Casimir bounds for Ni₁₂ as a ring of 4 diamonds

All 12 sites are Ni²⁺ (s = 1). H = Σ J Sᵢ·Sⱼ over 20 bonds (model values, cm⁻¹):
J = 12 on 2–3, 5–6, 8–9, 11–12
J = 8 on 1–2, 1–3, 1–11, 1–12, 2–4, 3–4, 4–5, 4–6, 5–7, 6–7, 7–8, 7–9, 8–10, 9–10, 10–11, 10–12
Bound E₀, the lowest of its 531,441 energies, by splitting H into solvable pieces.

Bounds are rounded outwards (lower ones down, upper ones up). Gaps, the slack and its shares come from the printed numbers.

If H is a sum of pieces, E₀ is at least the sum of their lowest eigenvalues. S(A) sums the spins on the sites A, so S(A)² = Σ s(s+1) + 2Σ Sᵢ·Sⱼ. Two such spins of sizes a and b, coupled to c (written a ⊗ b → c), have S(A)·S(B) = [c(c+1) − a(a+1) − b(b+1)]/2. Images are under the 128 symmetries generated by (11 12), (5 6), (8 9), (2 3), (2 11)(3 12)(4 10)(5 8)(6 9) and (1 4)(5 11)(6 12)(7 10).

Minimizing each bond, E₀ ≥ −16×8×1×(1 + 1) − 4×12×1×(1 + 1) = −352. That would need S₁·S(2,3,11,12) = −4×2 = −8, below its minimum −5.

A star is a site with some of its neighbours. A linear program shares the couplings among stars:
  2 S₁·S(2,3,11,12) ≥ −2×1×(4 + 1) = −10; likewise S₄·S(2,3,5,6), S₇·S(5,6,8,9) and S₁₀·S(8,9,11,12)
  6 S₂·S(1,3,4) ≥ −6×1×(3 + 1) = −24 [8 images]
Pairs in several pieces get their full J: 6 + 2 = 8 on 1–2; 2×6 = 12 on 2–3 (and pairs equivalent by symmetry). So E₀ ≥ −4×10 − 8×24 = −232. No weights do better: ⟨Sᵢ·Sⱼ⟩ = −1.25 on 1–2, 1–3, 1–11, 1–12, 2–4, 3–4, 4–5, 4–6, 5–7, 6–7, 7–8, 7–9, 8–10, 9–10, 10–11, 10–12; −1.5 on 2–3, 5–6, 8–9, 11–12 obeys all such inequalities at this energy. But it makes S(1,2,3)² = 6 + 2×(−2×1.25 − 1.5) = −2, below its minimum 0.

Adding triangles:
  2 S₁·S(2,3,11,12) ≥ −2×1×(4 + 1) = −10; likewise S₄·S(2,3,5,6), S₇·S(5,6,8,9) and S₁₀·S(8,9,11,12)
  3 S(1,2,3)² ≥ 0 [8 images]
Pairs in several pieces get their full J: 6 + 2 = 8 on 1–2; 2×6 = 12 on 2–3 (and pairs equivalent by symmetry). Subtract the squares' s(s+1) terms, 72×2 = 144. So E₀ ≥ −4×10 − 144 = −184. Bicliques such as S(1,4)·S(2,3) gain nothing.

S(A)², S(B)² and S(A)·S(B) commute, so mixed pieces are solvable too, bonded or not:
  8 S(1,4)·S(2,3) + 6 S(2,3)² is least at 2 ⊗ 2 → 0: 8×(−6) + 6×6 = −12 [4 images]
Subtract the squares' s(s+1) terms, 48×2 = 96. So E₀ ≥ −4×12 − 96 = −144.

Any state's mean energy bounds E₀ from above. A collinear state with 2, 3, 5, 6, 8, 9, 11, 12 down frustrates 2–3, 5–6, 8–9, 11–12 and gives −16×8 + 4×12 = −80. In a coupled state Sᵢ acts as gᵢS(A) (projection theorem), with g = 1 at first. Joining A to B adds the energy K times the product S(A)·S(B), where K = Σ J gᵢgⱼ over the bonds between them:
  Align S(1,10) to 2: g = 1/2.
  S₁₁ with S₁₂, 1 ⊗ 1 → 1: product (2 − 2 − 2)/2 = −1, K = 12, energy −12; g scales by 1/2 and 1/2.
  S₈ with S₉, 1 ⊗ 1 → 1: product (2 − 2 − 2)/2 = −1, K = 12, energy −12; g scales by 1/2 and 1/2.
  S(1,10) with S(11,12), 2 ⊗ 1 → 1: product (2 − 6 − 2)/2 = −3, K = 4×8×(1/2)×(1/2) = 8, energy −24; g scales by (6 − 3)/2 = 3/2 and −1/2.
  S₂ with S₃, 1 ⊗ 1 → 1: product (2 − 2 − 2)/2 = −1, K = 12, energy −12; g scales by 1/2 and 1/2.
  S₅ with S₆, 1 ⊗ 1 → 1: product (2 − 2 − 2)/2 = −1, K = 12, energy −12; g scales by 1/2 and 1/2.
  S(2,3) with S(5,6), 1 ⊗ 1 → 2: product (6 − 2 − 2)/2 = 1, K = 0, energy 0; g scales by 1/2 and 1/2.
  S(1,10,11,12) with S₇, 1 ⊗ 1 → 2: product (6 − 2 − 2)/2 = 1, K = 0, energy 0; g scales by 1/2 and 1/2.
  S(2,3,5,6) with S₄, 2 ⊗ 1 → 1: product (2 − 6 − 2)/2 = −3, K = 4×8×(1/4) = 8, energy −24; g scales by (6 − 3)/2 = 3/2 and −1/2.
  S(1,7,10,11,12) with S(8,9), 2 ⊗ 1 → 1: product (2 − 6 − 2)/2 = −3, K = 2×8×(1/2)×(1/2) + 2×8×(3/8)×(1/2) = 7, energy −21; g scales by (6 − 3)/2 = 3/2 and −1/2.
  S(1,7…12) with S(2…6), 1 ⊗ 1 → 0: product (0 − 2 − 2)/2 = −2, K = 2×8×(3/8)×(9/16) + 2×8×(3/8)×(3/4) = 7.875, energy −15.75.
So E₀ ≤ −4×12 − 2×24 − 21 − 15.75 = −132.75, with S = 0.

method | certified E₀ | relative gap to −138.69
20 bonds | ≥ −352.00 | 154%
+ 76 stars | ≥ −232.00 | 67%
+ 8 triangles | ≥ −184.00 | 33%
+ 4 bicliques | ≥ −184.00 | 33%
4 pieces as above | ≥ −144.00 | 3.8%
SDP, ⟨O†O⟩ ≥ 0 for O linear in the spins (7 moments, <0.1 s) | ≥ −181.34 | 31%
SDP, O quadratic (109 moments, 0.1 s) | ≥ −140.05 | 0.98%
collinear | ≤ −80.00 | 42%
coupled | ≤ −132.75 | 4.3%
matrix-product state (19 multiplets kept, S = 0, 1 s) | ≤ −138.69 | 0

Uncertified ⟨Sᵢ·Sⱼ⟩, averaged over images, in the matrix-product state (coupled state in brackets): −0.709 (−0.662) on 1–2, −1.000 (−1.000) on 2–3. The last split's slack, −138.69 + 144 = 5.31, divides among its pieces by how far their means in that state (from unrounded correlations) exceed their minima:
piece | mean | minimum | share with images
8 S(1,4)·S(2,3) + 6 S(2,3)² | −10.674 | −12 | 100%